The magnetization curve of a spin-(½, ½, 1, 1) Heisenberg strip with four sites, one square and one pendant spin per cell

Each cell n ∈ ℤ has spins aₙ, bₙ, cₙ and dₙ of lengths ½, ½, 1 and 1 (ħ = 1), and

H = H₀ − h Sᶻ_total, with H₀ = Σₙ [aₙ·bₙ + aₙ·cₙ + dₙ·aₙ₊₁ + aₙ·aₙ₊₁ + cₙ·dₙ].

Bound M, the ground state's Sᶻ per cell, for h ≥ 0.

Bounds on energies, M and h are rounded outwards (lower ones down, upper ones up). Widths come from the printed bounds.

Let e(h) be the ground-state energy per cell. At h = 2.8, the translates of

K = a₁·b₁ + a₁·c₁ + d₁·a₂ + a₁·a₂ + c₁·d₁ − 1.75 aᶻ₁ − 1.05 aᶻ₂ − 2.8 bᶻ₁ − 2.8 cᶻ₁ − 2.8 dᶻ₁

add up to H. The lowest sectors of K begin at −5.527 for total Sᶻ = ½ (18 states), −6.936 for 3/2 (12), −7.1183 for 5/2 (5) and −5.9 for 7/2 (1). So e(2.8) ≥ −7.119.

Below, L ≤ e comes in the same way from clusters of up to nine spins, with optimized weights. These are separate certificates, which are not printed, and L(2.8) = −6.978 improves on the bound from K. A matrix-product state with ⟨H₀⟩ ≤ ε and magnetization m (both rounded safely) gives e ≤ U = ε − hm, rounded up. Reversing all spins shows that M ≥ 0 for h > 0. A ground state at h is a trial state at h′, so (h′ − h)M ≤ U(h) − L(h′), and the best h′ on each side gives the last column. A cluster certificate proves M = 3 for h > 4.963.

h | ε | m | U | L | proved M
0 | −3.4762 | 0 | −3.4762 | −3.609 | within ±0.54
0.4 | −3.3779 | 0.4283 | −3.5492 | −3.69 | 0 to 0.91
0.8 | −3.1908 | 0.7446 | −3.7864 | −3.921 | 0.24 to 1.23
1.2 | −2.8802 | 1.0565 | −4.148 | −4.275 | 0.57 to 1.57
1.6 | −2.4094 | 1.3932 | −4.6385 | −4.774 | 0.90 to 1.88
2 | −1.8383 | 1.7106 | −5.2595 | −5.405 | 1.23 to 2.15
2.4 | −1.2075 | 2 | −6.0075 | −6.136 | 1.54 to 2.43
2.8 | −0.6628 | 2.2065 | −6.841 | −6.978 | 1.79 to 2.57
3.2 | −0.1224 | 2.3876 | −7.7627 | −7.959 | 2.03 to 2.64
3.6 | 0.2707 | 2.5036 | −8.7422 | −8.962 | 2.20 to 2.70
4 | 0.6157 | 2.5945 | −9.7623 | −9.967 | 2.32 to 2.78
4.4 | 1.0143 | 2.6892 | −10.8181 | −10.973 | 2.40 to 2.86
4.8 | 1.6503 | 2.8269 | −11.9188 | −11.979 | 2.47 to 2.96
5.2 | 2.5 | 3 | −13.1 | −13.1 | 3

The trial magnetization rises at every step of this grid until it saturates.

At h = 2.4, the rows 1.6 and 2.8 give (−4.774 + 6.0075)/0.8 ≤ M ≤ (−6.0075 + 6.978)/0.4. That interval depends on the cluster (a run of sites in the order a₁, b₁, c₁, d₁, a₂, …) as follows. The row a₁…a₂ beats the −7.119 of K on the same cluster, because K has simple weights in place of the optimal ones.

best of up to three clusters of each length, by the sum of both L | L(1.6) | L(2.8) | M(2.4) | width, as a part of saturation | time
a₁…a₂ | −5.055 | −7.116 | 1.19 to 2.78 | 53% | 0.06 s
d₁…a₃ | −4.839 | −7.045 | 1.46 to 2.60 | 38% | 0.1 s
c₁…a₃ | −4.832 | −7.024 | 1.46 to 2.55 | 36% | 0.3 s
a₁…d₂ | −4.824 | −7.018 | 1.47 to 2.53 | 35% | 0.5 s
first table (up to 9 spins) | −4.774 | −6.978 | 1.54 to 2.43 | 30% | 1 s

The rounded table can't prove an exactly flat plateau, but it limits how wide one can be. A state of magnetization M has ⟨H₀⟩ ≥ L + hM for every row of the first table. To be a ground state it must lie at or below every trial energy, which is possible only between the fields listed here for chosen values of M.

M | ⟨H₀⟩ ≥ | lowest h | highest h
0 | −3.609 | 0 | (−3.3779 + 3.609)/0.4283 ≤ 0.54
1 | −3.075 | (−3.075 + 3.3779)/(1 − 0.4283) ≥ 0.52 | (−2.4094 + 3.075)/(1.3932 − 1) ≤ 1.70
2 | −1.336 | (−1.336 + 2.4094)/(2 − 1.3932) ≥ 1.76 | (−0.1224 + 1.336)/(2.3876 − 2) ≤ 3.14